Spectral gap of a quantum graph with 13 vertices and 14 wires

The wires are AB, AC, AH, BD, BI, CF, CJ, DE, DF, DG, EG, EK, FL, GM of length 1. The Hamiltonian is −d²/dx², with ψ continuous and outgoing slopes that add up to zero at each vertex, so λ₁ = 0. Bound the gap λ₂. How far does it fall when a wire is cut at its midpoint?

Bounds are rounded outwards (lower ones down, upper ones up). Percentages and ratios come from the printed bounds.

Cutting AH, BI, CJ, EK, FL or GM disconnects the graph, so rearrangement compares it only with an interval of the same length 14 (Nicaise): λ₂ ≥ π²/196 ≥ 0.0503.

From above, take ψ linear on each wire, with A = −7, B = −3, C = −7, D = 3, E = 8, F = −3, G = 8, H = −8, I = −3, J = −8, K = 9, L = −3, M = 9.

wire | ℓ | ∫ψ′² | ∫ψ | ∫ψ²
AB | 1 | 16 | −5 | 79/3
AC | 1 | 0 | −7 | 49
AH | 1 | 1 | −15/2 | 169/3
BD | 1 | 36 | 0 | 3
BI | 1 | 0 | −3 | 9
CF | 1 | 16 | −5 | 79/3
CJ | 1 | 1 | −15/2 | 169/3
DE | 1 | 25 | 11/2 | 97/3
DF | 1 | 36 | 0 | 3
DG | 1 | 25 | 11/2 | 97/3
EG | 1 | 0 | 8 | 64
EK | 1 | 1 | 17/2 | 217/3
FL | 1 | 0 | −3 | 9
GM | 1 | 1 | 17/2 | 217/3
all | 14 | 158 | −2 | 1535/3

With its mean removed, λ₂ ≤ 158/(1535/3 − (−2)²/14) = 3318/10739 ≤ 0.3090.

On all such functions, ∫ψ′² − 0.3∫ψ² has the diagonal (2.7, 2.7, 2.7, 3.6, 2.7, 2.7, 2.7, 0.9, 0.9, 0.9, 0.9, 0.9, 0.9) and the off-diagonals −1.05 for ℓ = 1. Of its pivots 2.70, 2.29, 2.22, 3.10, 2.34, 1.72, 1.28, 0.190, −0.675, 1.09, 0.334, 0.651, 0.040, one is negative, so these functions' gap exceeds 0.3. The rest of a general ψ vanishes at the vertices, adds its energy without a cross term, and costs at least π². By Cauchy–Schwarz, 1/λ₂ ≤ 1/0.3 + 1/π², so λ₂ ≥ 0.2911. Dividing the wires into equal elements, the same two arguments give:

length | nodes | lower | upper | width/upper | time
1 | 13 | 0.2979 | 0.3073 | 3.1% | 1 ms
1/2 | 27 | 0.2992 | 0.3016 | 0.80% | 2 ms
1/4 | 55 | 0.29960 | 0.30018 | 0.19% | 3 ms
1/8 | 111 | 0.29968 | 0.29983 | 0.050% | 9 ms

On a wire of length ℓ, a solution of energy k² is fixed by its end values, which allows an exact count. The number of levels below k² is Σ⌊kℓ/π⌋ plus the number of negative Gaussian pivots of the vertex matrix with diagonal Σ cot kℓ and off-diagonals −1/sin kℓ.

Here every kℓ is below π, so only the pivots count.

k | pivots, A to M | count
0.54745 | 4.92, 4.17, 4.04, 5.65, 4.27, 3.12, 2.30, 0.322, −1.47, 1.89, 0.585, 1.17, 8.6×10⁻⁵ | 1
0.54746 | 4.92, 4.17, 4.04, 5.65, 4.27, 3.12, 2.30, 0.322, −1.47, 1.89, 0.585, 1.17, −3.6×10⁻⁵ | 2

The count alone gives 0.299701 ≤ λ₂ ≤ 0.299713, and its lower bound is 6.0 times the first one.

A cut only removes a constraint, so it cannot raise λ₂. The same count is repeated for each wire that lies on a loop.

cut | trial ψ at its vertices | new λ₂ ≥ | new λ₂ ≤ | change of midpoint
BD | −3, 3 | 0.11226 | 0.11227 | −63%
DF | 3, −3 | 0.11226 | 0.11227 | −63%
DE | 3, 8 | 0.18916 | 0.18917 | −37%
DG | 3, 8 | 0.18916 | 0.18917 | −37%
AB | −7, −3 | 0.14686 | 0.14687 | −51%
CF | −7, −3 | 0.14686 | 0.14687 | −51%
AC | −7, −7 | 0.18916 | 0.18917 | −37%
EG | 8, 8 | 0.29970 | 0.29971 | unresolved

Among these, the largest fall is 63%, for BD or DF.